A moment bootstrap for the Hubbard model on the triangular lattice at n = 1

Spin-½ electrons move on an infinite two-dimensional lattice. The bond vectors, in the lattice basis, are (1,0), (0,1), (1,1). Each site has six bonds.

  H = −Σ_bonds t T_ij + Σ_sites U d_i,

with T_ij = Σ_σ (c†_iσ c_jσ + h.c.), n_i = n_i↑ + n_i↓ and d_i = n_i↑ n_i↓. Here t = 1 and U = 1. There is n = 1 electron per site, and e is the ground-state energy per site. Which families of operators raise the lower bound on e most?

Bounds on e are rounded outwards (lower ones down, upper ones up). Gaps and percentages come from the rounded bounds.

For any operators O_a, the matrix ⟨O_a† O_b⟩ is positive semidefinite. The expectation values (moments) of a ground state averaged over the symmetries of H obey this. So the least energy of all symmetric moments that do, and that have the given density, is a lower bound, which a sum of squares certifies. Sites are named by position, so 10 is the site at (1,0). The equation of motion
  [c↑(11), H] = −[c↑(00) + c↑(01) + c↑(10) + c↑(12) + c↑(21) + c↑(22)] + n↓(11) c↑(11)
suggests which O to try.

Positive density matrices on single bonds, kept throughout, give e ≥ −5.7553. At that optimum the amplitudes g = ⟨c†_i↑ c_j↑⟩ around a site have Σg² = 6 × 0.49957² ≈ 1.497, above Pauli's limit ⟨n↑⟩(1 − ⟨n↑⟩) = 0.500 × 0.500 ≈ 0.250. Operators are taken from windows: those of radius 0 to 2, counted in bonds, around the site 00 hold 1, 7 and 19 sites. Taking as O every c_i and c†_i in the largest window gives −2.0853. That optimum has Σg² = 6 × 0.175² ≈ 0.184. The site is empty, spin up, spin down or doubly occupied with probabilities 0.016, 0.484, 0.484 and 0.016, for which Cauchy–Schwarz allows 0.484(√0.016 + √0.016)² ≈ 0.031, so no state has these moments. Adding b_iσ = (2n_i,−σ − 1)c_iσ gives −1.8707. With windows of radius 0, 1 and 2 this bound is −5.7553, −2.2123 and −1.8707.

Upper bounds come from trial states. Uncorrelated sites, filled at random so as to minimize just the on-site terms, have energy 0. A Hartree–Fock state with no appreciable local spins and about equal densities on all sites gives e ≤ −1.7264. Separate strips holding 5/6 of the bonds, in matrix-product states of bond dimension 50, give e ≤ −1.4240. A gap is the distance from a lower bound to −1.7264, relative to the energy 1.7264 gained over the uncorrelated sites.

Each round now tries every remaining family and keeps the best. One-site operators fill the window of radius 2, and the others that of radius 1, which has 12 bonds. Here a pair i, j is a bond; a triple i, j, k is any three connected sites; l is two bonds from i; ñ_i = n_i − 1; S is the spin. Adjoints and all spin components are included. The 4-site ρ is the density matrix of the sites 00 01 10 11. A ground state also has ⟨[H, O]⟩ = 0, which is tried for number-conserving O of low degree whose equation needs no new moments. Trials above a size limit were skipped. Each entry is the rise of the rounded lower bound, in percent of the distance 0.1443 from −1.8707 to the upper bound, and 0 stands for anything under 0.05.
family | new moments at first | round 1 | round 2 | round 3 | round 4 | round 5
{n_i, n_i², S_i, c†_i c_j} | 77 | 0 | 0 | 0 | 0.1 | 0
{c_i c_i, c_i c_j} | 30 | 0 | 0 | 0 | 0.1 | 0
ñ_i c_j | 54 | 0.8 | 0.2 | 0.1 | 0.4 | kept
S_i c_j | 64 | 1.8 | kept | kept | kept | kept
c†_i c_j c_j | 55 | 0 | 0.1 | 0.1 | 0.2 | not tried
S_i S_j | 16 | 0 | 0 | 0 | 0 | 0
S_i b_j | 64 | 0.6 | 0.3 | kept | kept | kept
ñ_i b_j | 54 | 0.4 | 0.2 | 0.1 | 0.1 | not tried
c†_i c_j c_k | 498 | 0 | 0.3 | 0.3 | kept | kept
c_i c_l | 15 | 0 | 0 | 0 | 0 | 0
S_i S_l | 14 | 0 | 0 | 0 | 0 | 0
4-site ρ | 261 | 0 | 0.1 | 0.1 | 0.1 | 0.1
⟨[H, O]⟩ = 0 | 0 | no equations | no equations | no equations | 0 | 0.3

In the ladder each row adds to those above it. The last columns are some uncertified means at one optimum. Sums and limits use their unrounded values.
added | moments | largest matrix | seconds for this solve alone | lower bound | gap | d_i | T_ij | S_i·S_j | Σg² | its Cauchy–Schwarz limit
bonds only | 10 | 4 | <0.1 | −5.7553 | 233% | 0.240 | 1.998 | −0.391 | 1.497 | 0.250
c_i | 17 | 19 | <0.1 | −2.0853 | 21% | 0.016 | 0.700 | −0.726 | 0.184 | 0.031
b_i | 31 | 38 | <0.1 | −1.8707 | 8.4% | 0.211 | 0.694 | −0.216 | 0.181 | 0.244
S_i c_j | 95 | 62 | 0.1 | −1.8681 | 8.2% | 0.217 | 0.695 | −0.052 | 0.181 | 0.246
S_i b_j | 187 | 86 | 0.4 | −1.8676 | 8.2% | 0.218 | 0.695 | −0.052 | 0.181 | 0.246
c†_i c_j c_k | 876 | 212 | 11 | −1.8671 | 8.1% | 0.219 | 0.695 | −0.052 | 0.181 | 0.246
ñ_i c_j | 961 | 236 | 15 | −1.8665 | 8.1% | 0.220 | 0.696 | −0.052 | 0.181 | 0.247
⟨[H, O]⟩ = 0 | 961 | 236 | 14 | −1.8661 | 8.1% | 0.222 | 0.696 | −0.052 | 0.182 | 0.247
all the others at once | 1476 | 284 | 26 | −1.8652 | 8.0% | 0.225 | 0.697 | −0.051 | 0.182 | 0.248
A spin with six neighbours has Σ_j S_i·S_j ≥ −2. In the row 'b_i', a site holds a spin with probability 0.578, which allows −1.156, yet the sum is −1.293. The later rows respect this to 0.01.

From the bound −1.8661 after round 5, leaving out c_i costs 0.3416; b_i costs 0.0210; S_i c_j costs 0.0019; c†_i c_j c_k costs 0.0013; ñ_i c_j costs 0.0010; ⟨[H, O]⟩ = 0 costs 0.0004; S_i b_j costs 0.0002.

The gap 0.1388 of the best bound splits among the terms of H by the difference of their uncertified means:
term | coefficient per site | mean in the bound | in the best trial state | part of the gap
d_i | 1 | 0.225 | 0.250 | 0.025
T_ij | −3 | 0.697 | 0.659 | 0.114

Result: −1.8652 ≤ e ≤ −1.7264, a gap of 8.0%.